A band-filling lower bound for the attractive Hubbard model on the two-leg ladder with flux π at n = 2/3

Spin-½ electrons move on an infinite one-dimensional lattice with sites A and B in each cell. Each cell's bonds, with the far end's cell offset in brackets, are of two types:
  α: A–A(1), with t = 1; B–B(1), with t = −1
  β (rungs): A–B, with t = 1
Each site has three bonds.

  H = −Σ_bonds t T_ij + Σ_sites U d_i,

with T_ij = Σ_σ (c†_iσ c_jσ + h.c.), n_i = n_i↑ + n_i↓ and d_i = n_i↑ n_i↓. Here U = −2. There are n = 2/3 electrons per site, or 4/3 per cell, and e is the ground-state energy per site. How well does Pauli's principle for the Hubbard operators bound e?

Bounds are rounded outwards (lower ones down, upper ones up). Gaps and percentages come from the printed numbers.

All sites are equivalent, so a ground state averaged over lattice symmetries and spin rotations has ⟨n_iσ⟩ = 1/3. Split c_σ into ξ_σ = c_σ(1 − n_−σ) and η_σ = c_σ n_−σ. Their mean anticommutators are 2/3 and 1/3, with no cross term. On a site Σ_σ η†η = 2d and ξ†η = 0, so for any μ and λ, H − μN is a quadratic form in (ξ, η). Each level ε of the hopping matrix gives it the block [[ε − μ, ε − λ], [ε − λ, ε − μ − 1]]. Since 0 ≤ A†A ≤ {A, A†} for any sum A of these operators, the matching block of occupations lies between 0 and diag(2/3, 1/3). Its least energy f is the sum of the negative eigenvalues of that diagonal matrix times the form's block. They solve E² − τE + D = 0, with τ the product's trace and D its determinant. With both spins,
  e ≥ (2/3)μ + 2 avg f(ε),
where avg is the mean over the levels.

At wave number k the levels solve ε² − 3 − 2 cos 2k = 0. Let w sum the products of t over the walks of j steps from A to each site. By j:
    1: 1 on A(−1), B, A(1). Σw² = 3.
    2: 3 on A; 1 on A(−2), A(2). Σw² = 11.
    3: 4 on A(−1), A(1); 3 on B; 1 on A(−3), B(−2), B(2), A(3). Σw² = 45.
    4: 11 on A; 6 on A(−2), A(2); 1 on A(−4), A(4). Σw² = 195.
    5: 17 on A(−1), A(1); 11 on B; 7 on A(−3), A(3); 6 on B(−2), B(2); 1 on A(−5), B(−4), B(4), A(5). Σw² = 873.
    6: 45 on A; 30 on A(−2), A(2); 9 on A(−4), A(4); 1 on A(−6), A(6). Σw² = 3989.
The moment M_j = avg ε^j is (−1)^j w at the start, and M_2j = Σw². So M_2 = 3, M_4 = 11, M_6 = 45 and M_8 = 195, and odd ones vanish.

A site's |t| add up to 3, so x = ε/3 lies in [−1, 1], and any polynomial p(x) ≤ f there gives a bound. It suffices that p ≤ 0, p ≤ τ and p² − τp + D ≥ 0, which exact root isolation confirms. The mean of x^j is M_j/3^j.
  μ = −1, λ = −0.5: τ = ε + 2/3, D = −1/18, p = −1.176x² + 0.977x − 0.233, and −2/3 + 2(−0.233 − 1.176 × 1/3) gives e ≥ −1.9167.
  μ = −1.8, λ = −1.3: τ = ε + 22/15, D = −1/18, p = −0.889x⁴ + 0.99x³ − 0.232x² + 0.015x − 0.042, and −1.2 + 2(−0.042 − 0.232 × 1/3 − 0.889 × 11/81) gives e ≥ −1.6802.
For the last, with each entry rounded from its exact value:
ε | τ | D | roots | f | p
−3 | −1.533 | −0.056 | −1.569, 0.035 | −1.569 | −2.168
−2.25 | −0.783 | −0.056 | −0.849, 0.065 | −0.849 | −0.883
−1.5 | −0.033 | −0.056 | −0.253, 0.220 | −0.253 | −0.287
−0.75 | 0.717 | −0.056 | −0.071, 0.787 | −0.071 | −0.079
0 | 1.467 | −0.056 | −0.037, 1.504 | −0.037 | −0.042
0.75 | 2.217 | −0.056 | −0.025, 2.241 | −0.025 | −0.041
1.5 | 2.967 | −0.056 | −0.019, 2.985 | −0.019 | −0.024
2.25 | 3.717 | −0.056 | −0.015, 3.732 | −0.015 | −0.025
3 | 4.467 | −0.056 | −0.012, 4.479 | −0.012 | −0.158

Upper bounds come from trial states. Uncorrelated sites, filled at random so as to minimize just the on-site terms, have energy −2/3. A BCS state (on-site pair amplitudes up to 0.21) gives e ≤ −1.5398. Matrix-product states of bond dimension 16, 40 and 100 give e ≤ −1.5421, −1.5624 and −1.5691. A gap is the distance from a lower bound to −1.5691, relative to the energy −2/3 + 1.5691 ≈ 0.9024 gained over the uncorrelated sites.

Higher degrees use longer walks:
highest degree allowed | μ | λ | lower bound | gap | seconds
2 | −1 | −0.5 | −1.9167 | 39% | 0.1
4 | −1.8 | −1.3 | −1.6802 | 12% | 0.1
6 | −1.8 | −1.3 | −1.6802 | 12% | 0.2
8 | −1.75 | −1.21 | −1.6486 | 8.8% | 0.2
12 | −1.75 | −1.21 | −1.6451 | 8.4% | 0.2
16 | −1.75 | −1.21 | −1.6448 | 8.4% | 0.4
24 | −1.75 | −1.21 | −1.6447 | 8.4% | 0.9

Bounding the two parts of H separately gives −1.2957 for the free band (at degree 24) and −2/3 for the on-site term, or −1.9624 together, a gap of 44%. The table's last row closes 81% of that. With λ = μ, so that no multiple of ξ†η = 0 is added to H − μ Σ c†c, degree 24 gives −1.8398 in place of −1.6447.

Anderson's bound instead spreads one cell of H − μN over equivalent terms of an operator h on the sites A0 B0 A1 B1 A2 B2, numbered from 1, and takes its lowest level over all particle numbers. Symmetries may change signs of c, so within a type a hopping on a bond of opposite t counts with a minus sign. Sites are named by position, so B1 is site B of cell 1. The best weights, at μ = −2.3, round to
  h = −(T_13 + T_35)/2 + (T_24 + T_46)/2 − 0.65(T_12 + T_56)/2 − 0.35 T_34 − 0.54(d_1 + d_5)/2 − 0.54(d_2 + d_6)/2 − 1.46 d_3 − 1.46 d_4 + 0.89(n_1 + n_5)/2 + 0.89(n_2 + n_6)/2 + 1.41 n_3 + 1.41 n_4.
With 0, 1, 2, … electrons the lowest levels are about 0.00, −0.14, −0.379, −0.31, −0.418, −0.36, −0.396, 0.23, 0.77, 1.99, 2.94, 4.31, 5.20. The proved minimum gives e ≥ [−0.4178 − 2.3 × 4/3]/2 ≥ −1.7423. Keeping more decimals of the minimum gives −1.7422.
Below, U varies, and new upper bounds are from mean-field states.
U | separate parts | degree 24 | cluster | upper bound
−0.5 | −1.4624 | −1.3629 | −1.5080 | −1.3487
−1 | −1.6291 | −1.4468 | −1.5800 | −1.4048
−2 | −1.9624 | −1.6447 | −1.7422 | −1.5691
−4 | −2.6291 | −2.1044 | −2.1346 | −1.9240
−8 | −3.9624 | −3.1695 | −3.1361 | −2.9165
The cluster beats the degree-24 bound at U = −8.

Result: −1.6447 ≤ e ≤ −1.5691, a gap of 8.4%. The lower bound comes from band filling at degree 24, by a separate certificate that is not shown. The best mean-field energy found, −1.5398, is too high by 0.0293 to 0.1049.